A wire with seven sharp bends

A hard-walled strip of width 1 has mitred corners. Its centre line comes from infinity, turns 90° left at A, runs 1.5, turns 45° right at B, runs 1, turns 60° left at C, runs 1.5, turns 60° right at D, runs 1, turns 45° left at E, runs 1, turns 90° right at F, runs 2.5, turns 90° left at G, and goes on for ever. Bound the eigenvalues λₙ of −∇² below the continuum's edge π².

Bounds are rounded outwards (lower ones down, upper ones up). Gaps and binding energies come from the printed numbers.

Let the two leads start 1/4 beyond the first and last inner corners. Cut each lead off. A hard wall at the cut raises the levels. A Robin wall with the coefficient κ = √(t − ε), where t is that lead's threshold, can only lower any level that lies below the energy ε. With ε at the edge, finite elements (Lehmann–Goerisch from below, Ritz from above) bracket the count:

lead kept, in widths | Robin levels ≥ | hard levels ≤ | count | time
0 | 8.651, 8.682, 9.150, 9.872 | 8.986, 9.559, 10.21 | 2 to 3 | 0.5 s
1/2 | 8.828, 8.924, 9.226, 9.872 | 8.946, 9.306, 9.659, 10.11 | 3 | 0.5 s
3/2 | 8.889, 9.056, 9.314, 9.872 | 8.908, 9.121, 9.402, 9.948 | 3 | 0.6 s

Putting ε at each level gives the lower bounds below, and trial tails that decay at the rate κ give the upper ones. Binding is the edge minus the upper bound.

n | κ | lower | upper | binding/edge | gap/binding
1 | 0.985 | 8.89866 | 8.89898 | 9.83% | 0.033%
2 | 0.8841 | 9.08664 | 9.08737 | 7.93% | 0.093%
3 | 0.719 | 9.35155 | 9.35222 | 5.24% | 0.13%

So exactly three levels lie below the edge. By the same method, a lone bend has its lowest level in [9.8208, 9.8210] at 45°, [9.7195, 9.7199] at 60° and [9.1690, 9.1702] at 90°. So by the upper bounds λ₁ binds 1.39 times as strongly as the sharpest bend alone. The table gives the trial probabilities (uncertified).

n | AB | BC | CD | DE | EF | FG | both ends
1 | 1.3% | 1.2% | 4.8% | 10.2% | 24.7% | 44.6% | 13.2%
2 | 41.8% | 9.0% | 3.7% | 0.2% | 0.4% | 3.6% | 41.3%
3 | 2.0% | 0.5% | 6.5% | 10.2% | 12.2% | 27.0% | 41.6%